Pairing of 19 active spin-½ atoms in shells of a circular trap: quasi-spin bounds

Above three frozen levels, the model keeps six levels at ε = 0, 1, 2, 3, 4, 5 (in model units), with room for 4, 5, 6, 7, 8, 9 time-reversed pairs. Of the 19 spin-½ atoms, one in level 5 stays unpaired (seniority 1), and its fixed energy 4 is left out. With p_j pairs in level j, and S₊ = Σ S_j₊ creating a pair in any state,
H = 2 p₂ + 4 p₃ + 6 p₄ + 8 p₅ + 10 p₆ − G S₊S₋, G = 0.06.
Bound the lowest energy E in this sector.

Bounds are rounded outwards (lower ones down, upper ones up), and the terms that go into them to the safe side. Gaps come from the printed numbers, unless stated otherwise.

Blocking leaves Ω = 4, 5, 6, 7, 7, 9 places for 9 pairs. The levels are quasi-spins 2, 5/2, 3, 7/2, 7/2, 9/2, with S_j₊S_j₋ = p_j(Ω_j − p_j + 1). The Fermi sea p = (4, 5, 0, 0, 0, 0) gives E ≤ 10 − 0.06·(4·1 + 5·1) = 9.46. The total quasi-spin is ≤ 19, so its Casimir gives S₊S₋ ≤ 9·30 = 270 and E ≥ 10 − 0.06·270 = −6.2. The state φ that attains 270 fills each level to 9/38, and has energy (9/38)·222 − 16.2 ≤ 36.379.

Two-level pieces. Write H as a sum of five pieces, each with one step of the spectrum and a share of G, so that E is at least the sum of their minima. With q pairs above level k, a piece is tridiagonal in q, for two quasi-spins that Perron–Frobenius makes maximal.
k | piece | quasi-spins | q | lowest ≥
1 | 2 q − 0.0006 S₊S₋ | 2, 17 | 5 to 9 | 9.9074
2 | 2 q − 0.0354 S₊S₋ | 9/2, 29/2 | 0 to 9 | −0.9536
3 | 2 q − 0.0228 S₊S₋ | 15/2, 23/2 | 0 to 9 | −1.9441
4 | 2 q − 0.0006 S₊S₋ | 11, 8 | 0 to 9 | −0.0760
5 | 2 q − 0.0006 S₊S₋ | 29/2, 9/2 | 0 to 9 | −0.1138
Piece 1 has diagonal (9.9076, 11.892, 13.8788, 15.868, 17.8596) and off-diagonal −0.0006·(√696, √1176, 36, √936). Shifted by −9.9074, its pivots are 0.000200, 0.732, 3.97, 5.96, 8.0 > 0.
Summing all five, E ≥ 6.819.

Barta. No off-diagonal element of H is positive, so E is at least the least local energy Hψ/ψ of any ψ > 0. With the amplitude Π x_j^p_j on each placement of the 9 pairs, Hψ/ψ = Σ 2ε_j p_j − G[9 + (Σ p_j/x_j)(Σ (Ω_j − p_j) x_j)]. For x = 1, 0.8274, 0.1854, 0.1205, 0.08902, 0.07062, the five lowest of the 1,787 fillings p and the highest are
(0, 0, 0, 0, 7, 2): 76 − 0.06·(9 + 106.9547·10.58724) ≥ 7.518
(0, 0, 0, 0, 0, 9): 90 − 0.06·(9 + 127.4427·10.71604) ≥ 7.519
(4, 0, 5, 0, 0, 0): 20 − 0.06·(9 + 30.9688·6.42462) ≥ 7.522
(4, 5, 0, 0, 0, 0): 10 − 0.06·(9 + 10.0431·3.21462) ≥ 7.522
(0, 0, 6, 3, 0, 0): 42 − 0.06·(9 + 57.2588·9.87772) ≥ 7.524
(0, 5, 0, 0, 0, 4): 50 − 0.06·(9 + 62.6843·6.93214) ≥ 23.387
So E ≥ 7.518.

Cauchy–Schwarz. With weights w = 0.214, 0.302, 0.222, 0.116, 0.075, 0.071 of sum 1, S₊S₋ ≤ Σ S_j₊S_j₋/w_j, so H ≥ Σ f_j(p_j) with convex f_j:
f₁ = −(0.06/0.214) p(5 − p), increments −1.121, −0.561, 0, 0.561
f₂ = 2 p − (0.06/0.302) p(6 − p), increments 1.007, 1.404, 1.801, 2.199, 2.596
f₃ = 4 p − (0.06/0.222) p(7 − p), increments 2.378, 2.919, 3.459, 4.000, 4.541, 5.081
f₄ = 6 p − (0.06/0.116) p(8 − p), increments 2.379, 3.414, 4.448, 5.483, 6.517, 7.552, 8.586
f₅ = 8 p − (0.06/0.075) p(8 − p), increments 2.400, 4.000, 5.600, 7.200, 8.800, 10.400, 12.000
f₆ = 10 p − (0.06/0.071) p(10 − p), increments 2.394, 4.085, 5.775, 7.465, …, 15.915
The 9 smallest increments end at 2.378 (next: 2.379) and give p = (4, 4, 1, 0, 0, 0), so E ≥ −1.1215 + 6.4105 + 2.3783 + 0 + 0 + 0 ≥ 7.667.

Pair vibrations (RPA). Close the lowest two levels, with nine pairs and energy 10. Let b = S_j₋/√Ω_j above and S_j₊/√Ω_j below. Then b†b is at most the number of excitations and [b, b†] ≤ 1, so Bogoliubov's sum of squares for true bosons, if stable, still bounds H from below. Give the bosons the coupling 0.0578, and bound the other 0.0022 of G by the Casimir. The modes solve
4/z + 5/(z − 2) + 6/(4 − z) + 7/(6 − z) + 7/(8 − z) + 9/(10 − z) = 1/0.0578.
At z = 2.8817 the left side is at most 1.388070 + 5.670864 + 5.365287 + 2.244813 + 1.367642 + 1.264347 < 1/0.0578, so this chemical potential is stable, and the roots below that are ≤ 0.2578 and 2.8817. Their shifts from the closed levels give the zero-point energy, so E ≥ 10 − (0.2578 − 0) − (2.8817 − 2) − 0.0022·270 ≥ 8.266.

The projected BCS state (S₁₊ + 0.49 S₂₊ + 0.036 S₃₊ + 0.018 S₄₊ + 0.012 S₅₊ + 0.0086 S₆₊)⁹|blocked⟩/9! has a squared norm of about 0.00104, the t⁹ coefficient of (1 + t)⁴ (1 + 0.2401 t)⁵ (1 + 0.001296 t)⁶ (1 + 0.000324 t)⁷ (1 + 0.000144 t)⁷ (1 + 0.00007396 t)⁹. It has ⟨p⟩ ≈ 3.96, 4.79, 0.164, 0.0484, 0.0216, 0.0142 and, from unrounded values, Σ 2ε_j⟨p_j⟩ ≤ 10.84675 and ⟨S₊S₋⟩ ≥ 29.51184, so E ≤ 10.84675 − 0.06·29.51184 ≤ 9.0761. Barta's least and greatest local energies Hψ/ψ for a converged ψ > 0 (1,787 components, 80 ms) give 9.0463 ≤ E ≤ 9.0464, with ⟨p⟩ ≈ 3.96, 4.75, 0.198, 0.0534, 0.0231, 0.0166. That upper bound is a gain of 0.4136 on the sea, of which this projected state misses 7.2%.

The column G = 0.06 gives the gap from each lower bound above to 9.0464, as a share of that gain. The other two use their own gains, and retuned, unrounded bounds.
method | G = 0.015 | G = 0.06 | G = 0.24 | time
Casimir | 28755% | 3686% | 117% | <1 ms
two-level pieces | 204% | 539% | 17% | 0.2 s
Barta | 681% | 370% | 8.0% | 0.1 s
Cauchy–Schwarz | 1132% | 334% | 36% | 80 ms
bosons | 1.1% | 189% | 67% | 0.1 s